Positive operators on three qubits: is AB + BA ≥ 0?

X, Y, Z are Pauli matrices, and a string is a product of them. Show that A and B are nonnegative, and decide whether AB + BA ≥ 0, as it would be for numbers.
  (a) A = 5 + 4Z₁X₃ − 3Z₁Z₃; B = 6 + X₁Z₂ − 3X₃ + X₁Z₃
  (b) A = 6 + 3Z₁X₃ − 4Z₁Z₃; B = 5 − 2X₁Z₂ + 2X₃ − X₁Z₃
  (c) A = 2 − Z₁X₃ − Z₁Z₃; B = 3 − X₁Z₂ + X₃ + X₁Z₃
  (d) A = 6 − 4Z₁X₃ − 4Z₁Z₃; B = 4 + X₁Z₂ + X₃ − X₁Z₃

Bounds are rounded outwards (lower ones down, upper ones up).

(a) A sum Σ aP of mutually anticommuting strings squares to Σ a², so it is at least −√(Σ a²). Splitting the terms into such groups,
  4Z₁X₃ − 3Z₁Z₃ ≥ −√(16 + 9) = −5
and A ≥ 0. Likewise
  −3X₃ + X₁Z₃ ≥ −√(9 + 1) = −√10
  X₁Z₂ ≥ −1
and B ≥ 5 − √10 ≥ 1.83. If A and B commuted, that would settle it. But AB − BA = 8iY₁Z₂X₃ − 6iY₁Z₂Z₃ + 18iZ₁Y₃ − 6iY₁.

Anticommuting pairs drop out of the symmetric product: AB + BA = 60 − 24Z₁ + 8Y₁Y₃ + 48Z₁X₃ − 36Z₁Z₃ + 10X₁Z₂ − 30X₃ + 10X₁Z₃. The question is whether M = AB + BA = 60 + 2H is nonnegative, where H = −12Z₁ + 4Y₁Y₃ + 24Z₁X₃ − 18Z₁Z₃ + 5X₁Z₂ − 15X₃ + 5X₁Z₃.

Take the state (unnormalized, with Z = 1 on ↑):
  5|↑↑↑⟩ − |↑↑↓⟩ − 2|↓↑↑⟩ − 2|↓↑↓⟩ on sites 1, 2 and 3, with ⟨Z₁⟩ = 9/17, ⟨X₃⟩ = −1/17, ⟨X₁Z₂⟩ = −8/17, ⟨X₁Z₃⟩ = −12/17, ⟨Y₁Y₃⟩ = ⟨Z₁Z₃⟩ = 12/17, ⟨Z₁X₃⟩ = −9/17
This gives ⟨H⟩ = −12·(9/17) + 4·(12/17) + 24·(−9/17) − 18·(12/17) + 5·(−8/17) − 15·(−1/17) + 5·(−12/17) = −577/17 ≤ −33.9411. Then ⟨M⟩ = 60 + 2·(−577/17) = −134/17 ≤ −7.8823, so the inequality is false. M's least eigenvalue (uncertified) is about −7.907.

(b) Grouping the terms,
  3Z₁X₃ − 4Z₁Z₃ ≥ −√(9 + 16) = −5
and A ≥ 1. Likewise
  2X₃ − X₁Z₃ ≥ −√(4 + 1) = −√5
  −2X₁Z₂ ≥ −2
and B ≥ 3 − √5 ≥ 0.76. But AB − BA = −12iY₁Z₂X₃ + 16iY₁Z₂Z₃ − 16iZ₁Y₃ + 8iY₁.

Now AB + BA = 60 + 12Z₁ − 6Y₁Y₃ + 30Z₁X₃ − 40Z₁Z₃ − 24X₁Z₂ + 24X₃ − 12X₁Z₃. The question is whether M = AB + BA = 60 + 2H is nonnegative, where H = 6Z₁ − 3Y₁Y₃ + 15Z₁X₃ − 20Z₁Z₃ − 12X₁Z₂ + 12X₃ − 6X₁Z₃.

Take the state:
  |↑↓↑⟩ − |↑↓↓⟩ + 2|↓↓↓⟩ on sites 1, 2 and 3, with ⟨Z₁⟩ = ⟨X₃⟩ = ⟨Z₁X₃⟩ = −1/3, ⟨X₁Z₂⟩ = ⟨X₁Z₃⟩ = ⟨Z₁Z₃⟩ = 2/3, ⟨Y₁Y₃⟩ = −2/3
This gives ⟨H⟩ = 6·(−1/3) − 3·(−2/3) + 15·(−1/3) − 20·(2/3) − 12·(2/3) + 12·(−1/3) − 6·(2/3) = −103/3 ≤ −34.3333. Then ⟨M⟩ = 60 + 2·(−103/3) = −26/3 ≤ −8.6666, so the inequality is false. M's least eigenvalue is about −8.972.

(c) Grouping the terms,
  −Z₁X₃ − Z₁Z₃ ≥ −√(1 + 1) = −√2
and A ≥ 2 − √2 ≥ 0.58. Likewise
  X₃ + X₁Z₃ ≥ −√(1 + 1) = −√2
  −X₁Z₂ ≥ −1
and B ≥ 2 − √2 ≥ 0.58. But AB − BA = 2iY₁Z₂X₃ + 2iY₁Z₂Z₃ − 2iZ₁Y₃ − 2iY₁.

Now AB + BA = 12 − 2Z₁ − 2Y₁Y₃ − 6Z₁X₃ − 6Z₁Z₃ − 4X₁Z₂ + 4X₃ + 4X₁Z₃. The question is whether M = AB + BA = 12 + 2H is nonnegative, where H = −Z₁ − Y₁Y₃ − 3Z₁X₃ − 3Z₁Z₃ − 2X₁Z₂ + 2X₃ + 2X₁Z₃.

Take these blocks side by side:
  2|↑↑⟩ − 3|↑↓⟩ + 3|↓↑⟩ − 7|↓↓⟩ on sites 1 and 3, with ⟨X₁⟩ = 54/71, ⟨Z₁⟩ = −45/71, ⟨X₃⟩ = −54/71, ⟨X₁Z₃⟩ = −30/71, ⟨Y₁Y₃⟩ = 10/71, ⟨Z₁X₃⟩ = 30/71, ⟨Z₁Z₃⟩ = 35/71
  |↑⟩ on site 2, with ⟨Z₂⟩ = 1
A term's mean is the product of its parts' means in the blocks. This gives ⟨H⟩ = 45/71 − 10/71 − 3·(30/71) − 3·(35/71) − 2·(54/71) + 2·(−54/71) + 2·(−30/71) = −436/71 ≤ −6.1408. Then ⟨M⟩ = 12 + 2·(−436/71) = −20/71 ≤ −0.2816, so the inequality is false. M's least eigenvalue is about −0.297.

(d) Grouping the terms,
  −4Z₁X₃ − 4Z₁Z₃ ≥ −√(16 + 16) = −4√2
and A ≥ 6 − 4√2 ≥ 0.34. Likewise
  X₃ − X₁Z₃ ≥ −√(1 + 1) = −√2
  X₁Z₂ ≥ −1
and B ≥ 3 − √2 ≥ 1.58. But AB − BA = −8iY₁Z₂X₃ − 8iY₁Z₂Z₃ − 8iZ₁Y₃ + 8iY₁.

Now AB + BA = 48 − 8Z₁ + 8Y₁Y₃ − 32Z₁X₃ − 32Z₁Z₃ + 12X₁Z₂ + 12X₃ − 12X₁Z₃. The question is whether M = AB + BA = 48 + 4H is nonnegative, where H = −2Z₁ + 2Y₁Y₃ − 8Z₁X₃ − 8Z₁Z₃ + 3X₁Z₂ + 3X₃ − 3X₁Z₃.

Take these blocks side by side:
  4|↑↑⟩ + |↑↓⟩ + 2|↓↑⟩ − 2|↓↓⟩ on sites 1 and 3, with ⟨X₁⟩ = 12/25, ⟨Z₁⟩ = 9/25, ⟨X₃⟩ = 0, ⟨X₁Z₃⟩ = ⟨Y₁Y₃⟩ = 4/5, ⟨Z₁X₃⟩ = 16/25, ⟨Z₁Z₃⟩ = 3/5
  |↓⟩ on site 2, with ⟨Z₂⟩ = −1
This gives ⟨H⟩ = −2·(9/25) + 2·(4/5) − 8·(16/25) − 8·(3/5) + 3·(12/25)·(−1) − 3·(4/5) = −12.88. Then ⟨M⟩ = 48 + 4·(−12.88) = −3.52, so the inequality is false. M's least eigenvalue is about −3.639.